Kerr modes with pair creation on a tetrahedron

The a are boson annihilation operators, with no limit on the numbers n = a†a. Enclose the lowest eigenvalue E₀ of
  (a) H = 2a₁†a₁ + 2a₂†a₂ + 2a₃†a₃ + 2a₄†a₄ + a₁†²a₁² + a₂†²a₂² + a₃†²a₃² + a₄†²a₄² − (12a₁ + 12a₂ + 12a₃ + 12a₄ + 3a₁a₂ + 3a₁a₃ + 3a₁a₄ + 3a₂a₃ + 3a₂a₄ + 3a₃a₄ + h.c.)
  (b) H = −8a₁†a₁ − 8a₂†a₂ − 8a₃†a₃ − 8a₄†a₄ + a₁†²a₁² + a₂†²a₂² + a₃†²a₃² + a₄†²a₄² − (2a₁ + 2a₂ + 2a₃ + 2a₄ + 6a₁a₂ + 6a₁a₃ + 6a₁a₄ + 6a₂a₃ + 6a₂a₄ + 6a₃a₄ + h.c.)
  (c) H = 2a₁†a₁ + 2a₂†a₂ + 2a₃†a₃ + 2a₄†a₄ + a₁†²a₁² + a₂†²a₂² + a₃†²a₃² + a₄†²a₄² − (3a₁ + 3a₂ + 3a₃ + 3a₄ + 6a₁a₂ + 6a₁a₃ + 6a₁a₄ + 6a₂a₃ + 6a₂a₄ + 6a₃a₄ + h.c.)

(a) With |A|² = A†A, put each term that changes the n's into a square:
  3|a₁ − a₂†|² = 3 + 3a₁†a₁ + 3a₂†a₂ − (3a₁a₂ + h.c.)
  3|a₁ − a₃†|² = 3 + 3a₁†a₁ + 3a₃†a₃ − (3a₁a₃ + h.c.)
  3|a₁ − a₄†|² = 3 + 3a₁†a₁ + 3a₄†a₄ − (3a₁a₄ + h.c.)
  3|a₂ − a₃†|² = 3 + 3a₂†a₂ + 3a₃†a₃ − (3a₂a₃ + h.c.)
  3|a₂ − a₄†|² = 3 + 3a₂†a₂ + 3a₄†a₄ − (3a₂a₄ + h.c.)
  3|a₃ − a₄†|² = 3 + 3a₃†a₃ + 3a₄†a₄ − (3a₃a₄ + h.c.)
  (6/5)|−5 + 2a₁|² = 30 + (24/5)a₁†a₁ − (12a₁ + h.c.)
  (6/5)|−5 + 2a₂|² = 30 + (24/5)a₂†a₂ − (12a₂ + h.c.)
  (6/5)|−5 + 2a₃|² = 30 + (24/5)a₃†a₃ − (12a₃ + h.c.)
  (6/5)|−5 + 2a₄|² = 30 + (24/5)a₄†a₄ − (12a₄ + h.c.)
Since a†²a² = n(n − 1), what is left is −138 and a function of each whole number n:
  n₁(n₁ − 1) − (59/5)n₁ ≥ −204/5, at n₁ = 6
  n₂(n₂ − 1) − (59/5)n₂ ≥ −204/5, at n₂ = 6
  n₃(n₃ − 1) − (59/5)n₃ ≥ −204/5, at n₃ = 6
  n₄(n₄ − 1) − (59/5)n₄ ≥ −204/5, at n₄ = 6
The squares are nonnegative, so adding all this gives E₀ ≥ −1506/5 = −301.2.

For an upper bound, take coherent states with α = (2.5, 2.5, 2.5, 2.5), which replace each a and a† by its α. Then ⟨H⟩ = 2·6.25 + 2·6.25 + 2·6.25 + 2·6.25 + 39.0625 + 39.0625 + 39.0625 + 39.0625 − 24·2.5 − 24·2.5 − 24·2.5 − 24·2.5 − 6·6.25 − 6·6.25 − 6·6.25 − 6·6.25 − 6·6.25 − 6·6.25 = −258.75.

Hence −301.2 ≤ E₀ ≤ −258.75, a gap of 16% of the trial energy's depth below the vacuum (at 0).

(b) Take
  6|a₁ − a₂†|² = 6 + 6a₁†a₁ + 6a₂†a₂ − (6a₁a₂ + h.c.)
  6|a₁ − a₃†|² = 6 + 6a₁†a₁ + 6a₃†a₃ − (6a₁a₃ + h.c.)
  6|a₁ − a₄†|² = 6 + 6a₁†a₁ + 6a₄†a₄ − (6a₁a₄ + h.c.)
  6|a₂ − a₃†|² = 6 + 6a₂†a₂ + 6a₃†a₃ − (6a₂a₃ + h.c.)
  6|a₂ − a₄†|² = 6 + 6a₂†a₂ + 6a₄†a₄ − (6a₂a₄ + h.c.)
  6|a₃ − a₄†|² = 6 + 6a₃†a₃ + 6a₄†a₄ − (6a₃a₄ + h.c.)
  (1/2)|−4 + a₁|² = 8 + (1/2)a₁†a₁ − (2a₁ + h.c.)
  (1/2)|−4 + a₂|² = 8 + (1/2)a₂†a₂ − (2a₂ + h.c.)
  (1/2)|−4 + a₃|² = 8 + (1/2)a₃†a₃ − (2a₃ + h.c.)
  (1/2)|−4 + a₄|² = 8 + (1/2)a₄†a₄ − (2a₄ + h.c.)
What is left is −68 and
  n₁(n₁ − 1) − (53/2)n₁ ≥ −189, at n₁ = 14
  n₂(n₂ − 1) − (53/2)n₂ ≥ −189, at n₂ = 14
  n₃(n₃ − 1) − (53/2)n₃ ≥ −189, at n₃ = 14
  n₄(n₄ − 1) − (53/2)n₄ ≥ −189, at n₄ = 14
So E₀ ≥ −824.

For an upper bound, take coherent states with α = (3.5, 3.5, 3.5, 3.5). Then ⟨H⟩ = −8·12.25 − 8·12.25 − 8·12.25 − 8·12.25 + 150.0625 + 150.0625 + 150.0625 + 150.0625 − 4·3.5 − 4·3.5 − 4·3.5 − 4·3.5 − 12·12.25 − 12·12.25 − 12·12.25 − 12·12.25 − 12·12.25 − 12·12.25 = −729.75.

Hence −824 ≤ E₀ ≤ −729.75, a gap of 13% of the trial energy's depth below the vacuum (at 0).

(c) Take
  6|a₁ − a₂†|² = 6 + 6a₁†a₁ + 6a₂†a₂ − (6a₁a₂ + h.c.)
  6|a₁ − a₃†|² = 6 + 6a₁†a₁ + 6a₃†a₃ − (6a₁a₃ + h.c.)
  6|a₁ − a₄†|² = 6 + 6a₁†a₁ + 6a₄†a₄ − (6a₁a₄ + h.c.)
  6|a₂ − a₃†|² = 6 + 6a₂†a₂ + 6a₃†a₃ − (6a₂a₃ + h.c.)
  6|a₂ − a₄†|² = 6 + 6a₂†a₂ + 6a₄†a₄ − (6a₂a₄ + h.c.)
  6|a₃ − a₄†|² = 6 + 6a₃†a₃ + 6a₄†a₄ − (6a₃a₄ + h.c.)
  |−3 + a₁|² = 9 + a₁†a₁ − (3a₁ + h.c.)
  |−3 + a₂|² = 9 + a₂†a₂ − (3a₂ + h.c.)
  |−3 + a₃|² = 9 + a₃†a₃ − (3a₃ + h.c.)
  |−3 + a₄|² = 9 + a₄†a₄ − (3a₄ + h.c.)
What is left is −72 and
  n₁(n₁ − 1) − 17n₁ ≥ −81, at n₁ = 9
  n₂(n₂ − 1) − 17n₂ ≥ −81, at n₂ = 9
  n₃(n₃ − 1) − 17n₃ ≥ −81, at n₃ = 9
  n₄(n₄ − 1) − 17n₄ ≥ −81, at n₄ = 9
So E₀ ≥ −396.

For an upper bound, take coherent states with α = (3, 3, 3, 3). Then ⟨H⟩ = 2·9 + 2·9 + 2·9 + 2·9 + 81 + 81 + 81 + 81 − 6·3 − 6·3 − 6·3 − 6·3 − 12·9 − 12·9 − 12·9 − 12·9 − 12·9 − 12·9 = −324.

Hence −396 ≤ E₀ ≤ −324, a gap of 22% of the trial energy's depth below the vacuum (at 0).